H at 3 bohr from a hard wall, in a magnetic field of 0.3, m = −1: a lower bound from the local energy, built term by term

An electron moves at distance r from a nucleus of charge 1 fixed at the origin. A magnetic field of strength 0.3 is parallel to z. In the symmetric gauge, and with spin left out, it adds 0.3²/8 times the squared distance from the axis, and 0.3/2 times the angular momentum about it. A hard wall confines it to z ≥ −3. E is the lowest level with angular momentum −1 about the z axis. In atomic units
  H = −∇²/2 + V, with V = −1/r + 9(r² − z²)/800 − 3/20.
A large variational calculation gives E ≈ −0.116104 (computed). The task is to prove a lower bound without a basis set.

The configurations are |z| ≤ r with z ≥ −3. The lowest state is unique and has no nodes beyond those that its symmetry forces, so it is χ times a function of r and z, where χ = x − iy. As ∇²χ = 0, ∇²(χf) = χΔf, where Δf = ∇²f + 2∇χ·∇f/χ. Then
  |∇r|² = 1, |∇z|² = 1, ∇r·∇z = z/r, Δr = 4/r, Δz = 0.

The local energy of φ = χ exp(−S) is
  W = Hφ/φ = V + ΔS/2 − |∇S|²/2.
For any state ψ of this form, integration by parts gives ⟨ψ|H − W|ψ⟩ = ∫|∇ψ − ψ∇φ/φ|²/2 ≥ 0, so E ≥ inf W (Barta's inequality). Here S must be finite inside the region. It may have cusps, but no kink across a surface, which would add a delta function to W. W is concave in the coefficients of S, so optimizing them is a convex problem with one constraint for each configuration, and only a few constraints are active. Adding a multiple of f to S changes W at the rate Δf/2 − ∇S·∇f. It can raise the best bound by at most its coefficient times the sum of these rates, weighted by the active constraints' Lagrange multipliers. Limits are for ε → 0⁺. Where W diverges, the constraint is that its leading coefficient is not negative, and the rates are those of that coefficient. The rates use the printed coefficients. Multipliers and optimized values are only computed. The multipliers add up to 1, apart from those where W diverges, and negligible ones are left out. “Proved” means that W ≥ the bound, with its denominators cleared, was verified rigorously for all configurations by Bernstein subdivision. Proved bounds are rounded down, and the gaps and their percentages come from the bounds and E as printed.

Start with S = αr + βz + γ ln(3 + z), for which
  W = (2α − 1)/r + 9(r² − z²)/800 − α²/2 − 3/20 − γ/(2(3 + z)²) − (β + γ/(3 + z))²/2 − αz(β + γ/(3 + z))/r.
With γ = 0, β = 0 and α = 0.5, E ≥ −0.275 is proved, which leaves a gap of 0.16 to the computed E.
At the optimum, the active constraints are:
  (1) r = 1/ε, z = 1/ε (far away, along +z): W → −α²/2 − αβ − β²/2 − 3/20, multiplier 0.498
  (2) r = 2, z = −2 (along −z): multiplier 0.5
  (3) r = 2.1, z = −2.1 (along −z): multiplier 0.002
Constraint (2) lies on r = −z, where
  W = (1 − 2α)/z − 3/20 − γ/(2(3 + z)²) − (α − β − γ/(3 + z))²/2.

Each new term comes from a scan of simple ones, with constants sized from the variational wave function. Every candidate in turn is added, with all the coefficients roughly optimized, and one is picked by how much of the gap it closes, with a penalty for a long Δf. The other candidates shown are sampled afterwards, favouring those that gain, but leaving out any that beat it or nearly tie. Pairs of the candidates shown are tried too, though some may be skipped. A pair is kept only if it looks clearly better than those tried that include the term picked and have no tiny coefficient. The search also tries dropping a term that it added earlier, or changing any constant in it. These tries are reported only when they are adopted.

Round 1. About 50 candidates are tried for a term δf, including these:
  f = r² − z², Δf = 8.
  f = r², Δf = 10. It makes ε²W → −2δ² at r = 1/ε, z = 1/ε, so δ = 0.
  f = z², Δf = 2. It makes ε²W → −2δ² at r = 1/ε, z = 1/ε, so δ = 0.
  f = r(r² − z²)/(1 + r), Δf = 2(8r² − 4z² + 11r³ − 3rz² + 4r⁴)/(r(1 + r)³).
  f = z²/(3 + r)², Δf = 2/(3 + r)² − 16z²/(r(3 + r)³) + 6z²/(3 + r)⁴.
  f = 1/(13 + z), Δf = 2/(13 + z)³.
  f = z²/(1 + r)², Δf = 2/(1 + r)² − 16z²/(r(1 + r)³) + 6z²/(1 + r)⁴.
With all the coefficients optimized again:
  f | rates at (1), (2), (3) | weighted sum | best δ | bound
  r² − z² | 4, 4, 4 | 4 | 0.046 | −0.141
  r(r² − z²)/(1 + r) | 4, 2.7, 2.7 | 3.3 | 0.048 | −0.143
  z²/(3 + r)² | 0, −0.12, −0.12 | −0.060 | −0.86 | −0.248
  1/(13 + z) | 0, −0.0034, −0.0034 | −0.0017 | −140 | −0.177
  z²/(1 + r)² | 0, −0.41, −0.39 | −0.21 | −0.31 | −0.248
Keep r² − z², so that S = αr + βz + γ ln(3 + z) + δ(r² − z²).
With δ = 0.046, γ = −0.52, β = 0.09 and α = 0.5, E ≥ −0.142 is proved, which leaves a gap of 0.026.
At the optimum, the active constraints are:
  (1) r = 3.3, z = 0.2 (at 87° to +z): multiplier 0.76
  (2) r = 1/ε, z = 1/ε (far away, along +z): W → −α²/2 − αβ − β²/2 + 4δ − 3/20, multiplier 0.16
  (3) r = 1.8, z = −1.8 (along −z): multiplier 0.08
  (4) r = ε, z = −ε (at the origin, along −z): εW → 2α − 1, multiplier 0.11

Round 2. About 50 candidates are tried for a term ηf, including these:
  f = z/(10 + r)², Δf = 6z/(10 + r)⁴ − 12z/(r(10 + r)³).
  f = 1/(1 + r + z), Δf = −4/(r(1 + r + z)³).
  f = z³/r², Δf = 6z/r² − 14z³/r⁴.
  f = z(r² − z²)/(1 + r)², Δf = 8z/(1 + r)² − 20rz/(1 + r)³ + 20z³/(r(1 + r)³) + 6r²z/(1 + r)⁴ − 6z³/(1 + r)⁴.
With all the coefficients optimized again:
  f | rates at (1), (2), (3), (4) | weighted sum | best η | bound
  z/(10 + r)² | 0.00024, 0, 0.0076, 0 | 0.00079 | 15 | −0.1355
  1/(1 + r + z) | 0.031, 0, −1.1, −2 | −0.28 | −0.18 | −0.1304
  z³/r² | 0.055, −0.59, 3.1, 4 | 0.64 | no gain (meaning under about 1% of what is left to gain)
  z(r² − z²)/(1 + r)² | −0.0092, 0, −0.92, 0 | −0.081 | no gain
Keep 1/(1 + r + z), so that S = αr + βz + γ ln(3 + z) + δ(r² − z²) + η/(1 + r + z).
With η = −0.2, δ = 0.052, γ = −0.85, β = 0.1674 and α = 0.447, E ≥ −0.1311 is proved, which leaves a gap of 0.015.
At the optimum, the active constraints are:
  (1) r = 3.17, z = 0.39 (at 83° to +z): multiplier 0.79
  (2) r = 1/ε, z = 1/ε (far away, along +z): W → −α²/2 − αβ − β²/2 + 4δ − 3/20, multiplier 0.09
  (3) r = 0.51, z = 0.51 (along +z): multiplier 0.06
  (4) r = 2.73, z = −2.18 (at 143° to +z): multiplier 0.06
Constraint (3) lies on r = z, where
  W = (2α − 1)/z + 4δ − 3/20 − 2η/(z(1 + 2z)²) + 4η/(1 + 2z)³ − γ/(2(3 + z)²) − (α + β − 2η/(1 + 2z)² + γ/(3 + z))²/2.

Round 3. About 50 candidates are tried for a term ζf, including these:
  f = (r² − z²)/(10 + r), Δf = 8/(10 + r) − 8r/(10 + r)² + 8z²/(r(10 + r)²) + 2r²/(10 + r)³ − 2z²/(10 + r)³.
  f = z²/(10 + r)², Δf = 2/(10 + r)² − 16z²/(r(10 + r)³) + 6z²/(10 + r)⁴.
  f = r². It makes ε²W → −2ζ² at r = 1/ε, z = 1/ε, so ζ = 0.
  f = 1/(10 + r + z), Δf = −40/(r(10 + r + z)³).
  f = z². It makes ε²W → −2ζ² at r = 1/ε, z = 1/ε, so ζ = 0.
  f = z(r² − z²)/(10 + r)², Δf = 8z/(10 + r)² − 20rz/(10 + r)³ + 20z³/(r(10 + r)³) + 6r²z/(10 + r)⁴ − 6z³/(10 + r)⁴.
With all the coefficients optimized again:
  f | rates at (1), (2), (3), (4) | weighted sum | best ζ | bound
  (r² − z²)/(10 + r) | −0.093, 0, 0.38, 0.19 | −0.039 | −0.39 | −0.1248
  z²/(10 + r)² | 0.0058, 0, 0.0015, −0.027 | 0.0031 | 1.2 | −0.1278
  1/(10 + r + z) | 0.0016, 0, −0.022, −0.0058 | −0.00040 | −1.0 | −0.1303
  z(r² − z²)/(10 + r)² | −0.0034, 0, 0.018, −0.0094 | −0.0022 | no gain
Keep (r² − z²)/(10 + r), so that S = αr + βz + γ ln(3 + z) + δ(r² − z²) + η/(1 + r + z) + ζ(r² − z²)/(10 + r).
With ζ = −0.4, η = −0.2, δ = 0.073, γ = −0.75, β = 0.156 and α = 0.482, E ≥ −0.1252 is proved, which leaves a gap of 0.0091.
At the optimum, the active constraints are:
  (1) r = 4.17, z = 1.83 (at 64° to +z): multiplier 0.53
  (2) r = 1.5, z = 0.4 (at 75° to +z): multiplier 0.28
  (3) r = 2.52, z = −1.76 (at 134° to +z): multiplier 0.19

Round 4. About 40 candidates are tried for a term κf, including these:
  f = z². It makes ε²W → −2κ² at r = 1/ε, z = 1/ε, so κ = 0.
  f = 1/(13 + z).
  f = z/(10 + r)².
  f = z³/(3 + r)³, Δf = 6z/(3 + r)³ − 30z³/(r(3 + r)⁴) + 12z³/(3 + r)⁵.
  f = z³/r².
  f = z²/r, Δf = 2/r − 6z²/r³.
  f = 1/(6 + z), Δf = 2/(6 + z)³.
With all the coefficients optimized again:
  f | rates at (1), (2), (3) | weighted sum | best κ | bound
  1/(13 + z) | 0.00135, 0.000949, −0.00540 | −0.000045 | −14 | −0.1244
  z/(10 + r)² | −0.00088, −0.0014, 0.0052 | 0.00013 | no gain
  z³/(3 + r)³ | 0.0079, 0.012, 0.023 | 0.012 | 0.20 | −0.1234
  z³/r² | 0.18, 0.45, 0.61 | 0.34 | 0.00071 | −0.1246
  z²/r | 0.057, 0.52, −0.81 | 0.022 | no gain
  1/(6 + z) | 0.0058, 0.0062, −0.030 | −0.00089 | −3.4 | −0.1225
Keep 1/(6 + z), so that S = αr + βz + γ ln(3 + z) + δ(r² − z²) + η/(1 + r + z) + ζ(r² − z²)/(10 + r) + κ/(6 + z).
With κ = −3.4, ζ = −0.45, η = −0.14, δ = 0.0747, γ = −1, β = 0.141 and α = 0.4918, E ≥ −0.1228 is proved, which leaves a gap of 0.0067.
At the optimum, the active constraints are:
  (1) r = 3.8, z = 1.6 (at 65° to +z): multiplier 0.5478
  (2) r = 1.8, z = 0.1 (at 87° to +z): multiplier 0.34
  (3) r = 2.36, z = −1.77 (at 139° to +z): multiplier 0.11
  (4) r = 2.6, z = −2.6 (along −z): multiplier 0.002
  (5) r = 50, z = 0 (at 90° to +z): multiplier 0.0002
  (6) r = 3, z = ε − 3 (at the wall, along −z): ε²W → −γ²/2 − γ/2, multiplier 0.0046
Constraint (5) lies on z = 0, where
  W = (2α − 1)/r − γ/18 + 4δ + κ/216 − 3/20 + 9r²/800 − 2η/(r(1 + r)²) + 2η/(1 + r)³ + 4ζ/(10 + r) − 4ζr/(10 + r)² + ζr²/(10 + r)³ − (α + 2δr − η/(1 + r)² + 2ζr/(10 + r) − ζr²/(10 + r)²)²/2 − (β + γ/3 − κ/36 − η/(1 + r)²)²/2.

Round 5. About 40 candidates are tried for a term νf, including these:
  f = z(r² − z²)/(1 + r)².
  f = z²/(10 + r)².
  f = z³/r².
  f = z(r² − z²)/(10 + r)².
  f = (r² − z²)/(3 + r²), Δf = 8/(3 + r²) − 18r²/(3 + r²)² + 18z²/(3 + r²)² + 8r⁴/(3 + r²)³ − 8r²z²/(3 + r²)³.
With all the coefficients optimized again:
  f | rates at (1), (2), (3), (4), (5), (6) | weighted sum | best ν | bound
  z(r² − z²)/(1 + r)² | −0.27, −0.0073, −0.044, −0.80, 0.094, 0 | −0.16 | −0.0048 | −0.1221
  z²/(10 + r)² | 0.0015, 0.0072, −0.015, −0.070, 0.00028, 0 | 0.0015 | 0.50 | −0.1222
  z³/r² | 0.20, 0.093, 0.92, 4.1, 0, 0 | 0.25 | 0.0010 | −0.1223
  z(r² − z²)/(10 + r)² | −0.030, 0.0014, −0.011, −0.066, 0.068, 0 | −0.017 | −0.11 | −0.1211
  (r² − z²)/(3 + r²) | −0.063, −0.11, 0.23, 0.41, −0.00076, 0 | −0.046 | −0.0050 | −0.1223
Keep z(r² − z²)/(10 + r)², so that S = αr + βz + γ ln(3 + z) + δ(r² − z²) + η/(1 + r + z) + ζ(r² − z²)/(10 + r) + κ/(6 + z) + νz(r² − z²)/(10 + r)².
With ν = −0.1, κ = −3, ζ = −0.42, η = −0.13, δ = 0.074, γ = −0.985, β = 0.149 and α = 0.488, E ≥ −0.1214 is proved, which leaves a gap of 0.0053.

So far, S = 0.488r + 0.149z − 0.985 ln(3 + z) + 0.074(r² − z²) − 0.13/(1 + r + z) − 0.42(r² − z²)/(10 + r) − 3/(6 + z) − 0.1z(r² − z²)/(10 + r)²
gives E ≥ −0.1214. The gap is 3.3% of the first one. Optimized, all the terms give −0.1211, and leaving out one that was added earlier would give:
  without r² − z²: −0.189
  without 1/(1 + r + z): −0.1293
  without (r² − z²)/(10 + r): −0.1304
  without 1/(6 + z): −0.1227

The search went further. Those steps are left out, as each gained little or was not proved, but they did lead to a better bound. The best one proved is E ≥ −0.1207, which leaves a gap of 0.0046, and comes from
  S = 0.477r + 0.143z − 0.996 ln(3 + z) + 0.07(r² − z²) − 0.12/(1 + r + z) − 0.33(r² − z²)/(10 + r) − 3.3/(6 + z) − 0.16z(r² − z²)/(10 + r)² + 0.04 ln(10 + z²).